The Neumann gap of a polyomino of 25 squares

· · · · A B · ·
· · C D E F · ·
· · G H I J K L
· M N O P · Q ·
R S T U · · V ·
W X · Y · · · ·

With ∂ψ/∂n = 0 on the boundary of these 25 unit squares, the continuum −∇² has λ₁ = 0. Bound λ₂. Refine the bounds with high-order elements.

Bounds are rounded outwards (lower ones down, upper ones up). Widths come from the printed bounds.

Let m be the mean of ψ on a square. Over adjacent pairs, Σ(m − m′)² ≤ ∫|∇ψ|², and the variance within the squares is at most ∫|∇ψ|²/π². Adding the variances between and within them gives 1/λ₂ ≤ 1/a + 1/π², where a is the gap of the squares' graph Laplacian.

Dropping BF, CG, EI, FJ, NO, OP, ST, TU and WX leaves a tree. Join every pair of squares by its path. By Cauchy–Schwarz, 25/a is at most the largest total length of the paths through one link.

link | smaller side | sizes | each side's summed distances to it | total length
GH | GMNRSTWX | 8, 17 | 21, 42 | 8×17 + 17×21 + 8×42 = 829
GN | MNRSTWX | 7, 18 | 14, 59 | 7×18 + 18×14 + 7×59 = 791
HI | IJKLPQV | 7, 18 | 14, 50 | 7×18 + 18×14 + 7×50 = 728
MN | MRSWX | 5, 20 | 8, 78 | 5×20 + 20×8 + 5×78 = 650
DH | ABCDEF | 6, 19 | 9, 56 | 6×19 + 19×9 + 6×56 = 621
IJ | JKLQV | 5, 20 | 8, 69 | 5×20 + 20×8 + 5×69 = 605
MS | RSWX | 4, 21 | 4, 98 | 4×21 + 21×4 + 4×98 = 560
JK | KLQV | 4, 21 | 4, 89 | 4×21 + 21×4 + 4×89 = 524
DE | ABEF | 4, 21 | 4, 76 | 4×21 + 21×4 + 4×76 = 472
HO | OUY | 3, 22 | 3, 65 | 3×22 + 22×3 + 3×65 = 327
RS | RW | 2, 23 | 1, 120 | 2×23 + 23×1 + 2×120 = 309
KQ | QV | 2, 23 | 1, 111 | 2×23 + 23×1 + 2×111 = 291
AE | AB | 2, 23 | 1, 98 | 2×23 + 23×1 + 2×98 = 265
OU | UY | 2, 23 | 1, 87 | 2×23 + 23×1 + 2×87 = 243
RW | W | 1, 24 | 0, 143 | 24 + 143 = 167
QV | V | 1, 24 | 0, 134 | 24 + 134 = 158
SX | X | 1, 24 | 0, 122 | 24 + 122 = 146
AB | B | 1, 24 | 0, 121 | 24 + 121 = 145
KL | L | 1, 24 | 0, 113 | 24 + 113 = 137
UY | Y | 1, 24 | 0, 110 | 24 + 110 = 134
EF | F | 1, 24 | 0, 100 | 24 + 100 = 124
NT | T | 1, 24 | 0, 90 | 24 + 90 = 114
CD | C | 1, 24 | 0, 83 | 24 + 83 = 107
IP | P | 1, 24 | 0, 81 | 24 + 81 = 105

So a ≥ 25/829 and λ₂ ≥ 0.0300. The full Laplacian has the diagonal (2, 2, 2, 3, 4, 3, 3, 4, 4, 3, 3, 1, 2, 4, 4, 2, 2, 2, 4, 3, 3, 1, 2, 2, 1). With 0.0971 taken off it, the pivots are 1.90, 1.38, 1.90, 2.38, 2.76, 1.48, 2.24, 2.67, 2.74, 1.47, 2.22, 0.453, 1.90, 2.70, 2.65, 0.372, 0.330, 1.90, 2.31, −0.826, 21.9, 0.538, 1.24, 0.121, 0.00052. Only T's is negative, so a > 0.0971 and λ₂ ≥ 0.0961. From above, try a bilinear ψ with these corner values:

  ·   ·   ·   ·   7   7   8   ·   ·
  ·   ·  −2   0   4   7   8   ·   ·
  ·   ·  −3  −2   2   7  12  18  20
  · −11  −8  −4  −1   4  16  19  20
−16 −14 −11  −8  −4   0  22  21   ·
−16 −16 −14  −9  −9   ·  23  23   ·
−17 −16 −16 −10 −10   ·   ·   ·   ·

Summed from A to Y, ∫|∇ψ|² = (36 + 6 + 28 + 120 + 106 + 94 + 120 + 112 + 204 + 484 + 168 + 16 + 108 + 148 + 148 + 196 + 118 + 16 + 76 + 124 + 94 + 16 + 4 + 16 + 6)/6 = 1282/3, ∫ψ² = (1422 + 2028 + 124 + 96 + 952 + 2644 + 708 + 112 + 426 + 3652 + 9588 + 13348 + 4410 + 2236 + 724 + 100 + 13744 + 8656 + 6844 + 4030 + 2068 + 17830 + 9508 + 8656 + 3252)/36 = 58579/18 and ∫ψ = −3/4. Without its mean, ψ gives λ₂ ≤ 0.132. On triangles of diameter h, Crouzeix–Raviart elements with Liu's correction, and conforming linear ones, give these lower and upper bounds:

h | edges | lower | upper | width/upper | time
1 | 167 | 0.105 | 0.133 | 21% | 10 ms
1/2 | 634 | 0.112 | 0.123 | 8.9% | 20 ms
1/4 | 2468 | 0.1154 | 0.1196 | 3.5% | 60 ms
1/8 | 9736 | 0.1166 | 0.1183 | 1.4% | 0.4 s (also bounding λ₃ to λ₆)

The finest mesh also proves λ₃ ≥ ρ = 0.275. For a normalized trial state u of energy Λ < ρ and a field σ with div σ = −Λu and σ·n = 0 on the walls, let η² = ∫|σ − ∇u|². Lehmann–Goerisch gives 1/λ₂ ≤ 1/Λ + ρη²/(Λ²(ρ − Λ)).

degree | triangles | η² | lower | upper Λ | width/upper | time
2 | 100 | 0.00324 | 0.1142 | 0.11973 | 4.6% | 20 ms
3 | 340, graded | 4.2×10⁻⁵ | 0.117409 | 0.117483 | 0.063% | 30 ms
4 | 580, graded | 1.1×10⁻⁶ | 0.1174515 | 0.11745351 | 0.0017% | 0.1 s